Ground-state bootstrap of coupled anharmonic modes

On the whole of ℝ², with ħ = 1, H = ½(p_x² + p_y²) + V and
  V = 0.5x² + 0.5x⁴ + 0.25y⁴ − x²y.
Bound the ground energy E₀ on both sides.

Bounds, including derived ones, are rounded outwards (lower ones down, upper ones up). Widths, growth factors and percentages come from the printed numbers, and keep two significant digits.

The ground state is invariant under x → −x. The partial derivatives of V are
  V_x = 2x³ − 2xy + x
  V_y = y³ − x²
Stationarity, ⟨[H, O]⟩ = 0, gives
  O = xp_x: ⟨p_x²⟩ = 2⟨x⁴⟩ − 2⟨x²y⟩ + ⟨x²⟩
  O = yp_y: ⟨p_y²⟩ = ⟨y⁴⟩ − ⟨x²y⟩
  O = p_y: ⟨y³⟩ − ⟨x²⟩ = 0
So E₀ = ⟨ε⟩, with ε = 1.5x⁴ + 0.75y⁴ − 2.5x²y + x².

Every state has ⟨O†O⟩ ≥ 0, and the ground state also has ⟨O†[H, O]⟩ ≥ 0, as O cannot lower its energy. For O = ∂_x + W, with a polynomial W, these are ⟨P⟩ ≥ 0 and ⟨N⟩ ≥ 0, where
  P = xV_x + W² − W_x, N = ½V_xx − 2WV_x + 0.5|∇W|², and likewise in the other variables.

From below:
  O = ∂_x + 1.2x − 0.2xy: P₁ = 2x⁴ + 0.04x²y² − 2.48x²y + 2.44x² + 0.2y − 1.2
  O = ∂_y + 0.7y − 0.9x² + 0.3y²: P₂ = 0.81x⁴ − 0.54x²y² + 1.09y⁴ − 2.26x²y + 0.42y³ + 0.49y² − 0.6y − 0.7
  ε − 0.5P₁ − 0.5P₂ = 0.095x⁴ + 0.25x²y² + 0.205y⁴ − 0.13x²y − 0.21y³ − 0.22x² − 0.245y² + 0.2y + 0.95
This equals 0.8 + vᵀGv, where the positive pivots of G's Gaussian elimination show that it is a sum of squares:
  v = (y², x², y, 1), G = [0.205, 0.125, −0.105, −0.16; 0.125, 0.095, −0.065, −0.11; −0.105, −0.065, 0.075, 0.1; −0.16, −0.11, 0.1, 0.15], pivots ≈ 0.21, 0.019, 0.021, 0.0026
Hence E₀ ≥ 0.8.

From above:
  O = ∂_x + 2.4x: N₃ = −9.6x⁴ + 9.6x²y − 1.8x² − y + 3.38
  O = ∂_y + 2.1y: N₄ = −4.2y⁴ + 4.2x²y + 1.5y² + 2.205
  −ε − 0.2N₃ − 0.2N₄ = 0.42x⁴ + 0.09y⁴ − 0.26x²y − 0.64x² − 0.3y² + 0.2y − 1.117
This equals −1.7 + vᵀGv:
  v = (y², x², y, 1), G = [0.09, 0, 0, −0.171; 0, 0.42, −0.13, −0.32; 0, −0.13, 0.042, 0.1; −0.171, −0.32, 0.1, 0.583], pivots ≈ 0.090, 0.42, 0.0018, 0.014
Hence E₀ ≤ 1.7.

Give weight 1 to x and y and weight 2 to each momentum. Both conditions, for all O up to a total weight, and stationarity, for products of two such O, form a semidefinite program in the moments. Its least and greatest ⟨H⟩ bound E₀, and its duals are checked exactly. The width between the bounds is relative to the zero-point energy, E₀ − min V ≈ 1.06.

constraints | free moments | lower | upper | width | seconds
⟨V⟩ with position moments only | 8 | −0.0001 | none | — | 0.01
weight 2, without ⟨O†[H, O]⟩ ≥ 0 | 7 | 0.842 | none | — | 0.01
weight 2 (8 operators) | 10 | 0.842 | 1.597 | 0.71 | 0.02
weight 3 (16 operators) | 20 | 1.0498 | 1.093 | 0.041 | 0.04
weight 4 (30 operators) | 30 | 1.055419 | 1.05623 | 7.7×10⁻⁴ | 0.1
weight 5 (50 operators) | 48 | 1.05545127 | 1.0554525 | 1.2×10⁻⁶ | 0.4
weight 6 (80 operators) | 65 | 1.05545136 | 1.05545138 | 1.9×10⁻⁸ | 2

Trial states give E₀ ≤ 1.075 (Hartree product) and E₀ ≤ 1.05545137 (44 oscillator states a variable). The bootstrap's upper bound passes the first at weight 4.

With constraints left out at weight 4, each bound's distance from the opposite end of the best interval, [1.05545136, 1.05545137], grows by the factor in brackets:

restriction | lower | upper
no product of two momenta | 1.05523 (×6.8) | 1.0567 (×1.6)
⟨O†O⟩ only without momenta | 0.877 (×5500) | 1.146 (×120)
⟨O†O⟩ only to weight 3 | 1.0538 (×51) | 1.069 (×17)
no O of weight 4 acts on x | 1.0539 (×48) | 1.068 (×16)
no O of weight 4 acts on y | 1.0530 (×76) | 1.073 (×23)

The same constraints bound other means. The further columns are uncertified.

mean of | certified at weight 4 | a loose optimum at weight 2, without ⟨O†[H, O]⟩ ≥ 0 | Hartree product state
y | [0.2755, 0.2774] | 0.24 | 0.27
x² | [0.34904, 0.35000] | 0.43 | 0.33
y² | [0.5260, 0.5279] | 0.67 | 0.51
x²y² | [0.2103, 0.2117] | 0.29 | 0.17
x⁴ | [0.33942, 0.34023] | 0.21 | 0.30
p_x² | [0.75228, 0.75317] | 0.59 | 0.76

The covariance of x² and y² is in [0.0255, 0.0282], so they are correlated. The variance of x is at least 0.349, so the dipole sum rule makes its polarizability at least 4 × 0.349² ≥ 0.487. A Gaussian with variances 0.32 and 0.42, centred at (0, 0.24), gives E₀ ≤ 1.0945, above the best upper bound by 3.7% of the zero-point energy.